Replacing the long-range repulsion in a C₁₁H₁₁ radical with one hexagon by a short-range lower bound

The molecule is C₁₁H₁₁, with the SMILES [CH2]C1=CC(=C)C(C=C)=CC1=C. Its 11 carbons, numbered in that order, have one π orbital each, and the 11 bonds are 1–2–3–4–5, 6–7–8, 9–10–11, 2–10, 4–6 and 6–9. The Hamiltonian is H = −t Σ hᵢⱼ + U Σ nᵢ↑nᵢ↓ + Σ Vᵢⱼ(nᵢ − 1)(nⱼ − 1), where hᵢⱼ = Σσ (c†ᵢσ cⱼσ + h.c.) hops along a bond. Here t = 2.4 eV and U = 11.26 eV. The geometry is idealized as flat, with bonds of 1.4 Å, regular rings, radial bonds from the rings and 120° angles in the chains; 4–6–7–8 is trans. The last sum has each pair of atoms once. At r Å apart, Vᵢⱼ is Ohno's form U/√(1 + (Ur/14.4)²) rounded to 0.01 eV, which at the shortest distances gives 7.59 eV at 1.40 Å, 5.25 eV at 2.425 Å and 4.68 eV at 2.80 Å.

E₀ is the lowest energy of this finite Pariser–Parr–Pople model with 11 π electrons. How much of the repulsion can a short-range model keep, while staying below it as an operator?

Bounds are rounded outwards (lower ones down, upper ones up), and the uniform repulsion W is rounded down. Errors come from the printed numbers.

Up to one-body terms the repulsion is ½Σᵢⱼ Vᵢⱼnᵢnⱼ, with Vᵢᵢ = U. Some of its rows are:
atom 1: 11.26, 7.59, 5.25, 3.67, 2.87, 3.28, 2.51, 2.20, 3.67, 5.25, 4.68
atom 2: 7.59, 11.26, 7.59, 5.25, 3.67, 4.68, 3.28, 2.77, 5.25, 7.59, 5.25
atom 3: 5.25, 7.59, 11.26, 7.59, 5.25, 5.25, 3.67, 2.87, 4.68, 5.25, 3.67
atom 4: 3.67, 5.25, 7.59, 11.26, 7.59, 7.59, 5.25, 3.67, 5.25, 4.68, 3.28
atom 5: 2.87, 3.67, 5.25, 7.59, 11.26, 5.25, 4.68, 3.28, 3.67, 3.28, 2.51
atom 6: 3.28, 4.68, 5.25, 7.59, 5.25, 11.26, 7.59, 5.25, 7.59, 5.25, 3.67

Put xᵢ = nᵢ − 1, so that Σxᵢ = 0; all eigenvalues below are on such neutral vectors. If V − W is positive semidefinite on them, dropping ½x·(V − W)x can only lower the energy. This is Onsager's argument, and it leaves the repulsion W and a one-body potential. The simpler model's ground state, tried in the full H, also gives an upper bound. A uniform on-site W can be as large as V's least eigenvalue, 1.634 eV, whose charge pattern is (0.11, −0.39, 0.30, −0.41, 0.12, 0.46, −0.21, 0.09, −0.34, 0.41, −0.12). With W = 1.63 eV, the dropped term's mean in H's numerical ground state is spread over V's eigenvectors as follows.

eigenvalue v | ⟨x²⟩ along it | ½(v − 1.63)⟨x²⟩
1.634 | 0.7121 | 0.001
2.121 | 0.5932 | 0.146
2.654 | 0.5862 | 0.300
3.432 | 0.5226 | 0.471
4.222 | 0.4586 | 0.594
5.091 | 0.3182 | 0.551
6.911 | 0.2361 | 0.623
8.705 | 0.1429 | 0.506
12.690 | 0.0900 | 0.498
17.068 | 0.0731 | 0.564

A small semidefinite program then chooses, for each of three ranges, a W that is positive semidefinite on neutral vectors and makes that mean nearly least, and V − W ⪰ 0 is checked exactly after rounding. The longest-ranged W is not shown. The table has each entry where some W isn't 0.

atom or pair | V | W on-site | W up to one bond
1 | 11.26 | 4.99 | 5.70
2 | 11.26 | 0.31 | 4.23
3 | 11.26 | 3.85 | 3.67
4 | 11.26 | 0.30 | 3.60
5 | 11.26 | 5.71 | 5.17
6 | 11.26 | 1.41 | 3.70
7 | 11.26 | 0.89 | 4.79
8 | 11.26 | 4.97 | 6.46
9 | 11.26 | 2.31 | 3.90
10 | 11.26 | 0.51 | 4.05
11 | 11.26 | 4.53 | 4.58
1–2 | 7.59 | 0 | 1.71
2–3 | 7.59 | 0 | 1.06
2–10 | 7.59 | 0 | 1.24
3–4 | 7.59 | 0 | 1.02
4–5 | 7.59 | 0 | 1.21
4–6 | 7.59 | 0 | 1.13
6–7 | 7.59 | 0 | 1.15
6–9 | 7.59 | 0 | 0.88
7–8 | 7.59 | 0 | 2.30
9–10 | 7.59 | 0 | 1.17
10–11 | 7.59 | 0 | 1.21

Each interacting model's energy is certified by Barta's inequality in Lieb's cone of spin-reflection-positive states, in about 1.7 s. The best determinant found gives −21.211 eV, which is 1.389 eV above the last row's upper bound. Errors are measured from that bound, as shares of this correlation energy.

W | largest eigenvalue of V − W | dropped term's mean in H's state | Σ⟨nᵢ↑nᵢ↓⟩ in the simpler model | E₀ ≥ | E₀ ≤ | lower bound's error
none (Hartree) | 17.07 | 7.296 | 2.67 | −31.805 | −20.209 | 663%
uniform on-site | 15.44 | 4.254 | 2.34 | −27.722 | −21.419 | 369%
on-site | 14.71 | 2.870 | 2.08 | −25.960 | −21.973 | 242%
up to one bond | 10.00 | 1.398 | 2.00 | −24.144 | −22.418 | 111%
up to two bonds | 8.63 | 0.767 | 1.94 | −23.425 | −22.532 | 59%
all of V | 0.00 | 0.000 | 1.87 | −22.601 | −22.600 | –

Cutting V off in the fluctuations x, while keeping the one-body potential, isn't safe. Taking U alone or U and the bonds' Vᵢⱼ as W leaves least eigenvalues of −9.63 and −10.79 eV in V − W, and gives energies of about −13.092 and −28.736 eV, the first of which is above E₀.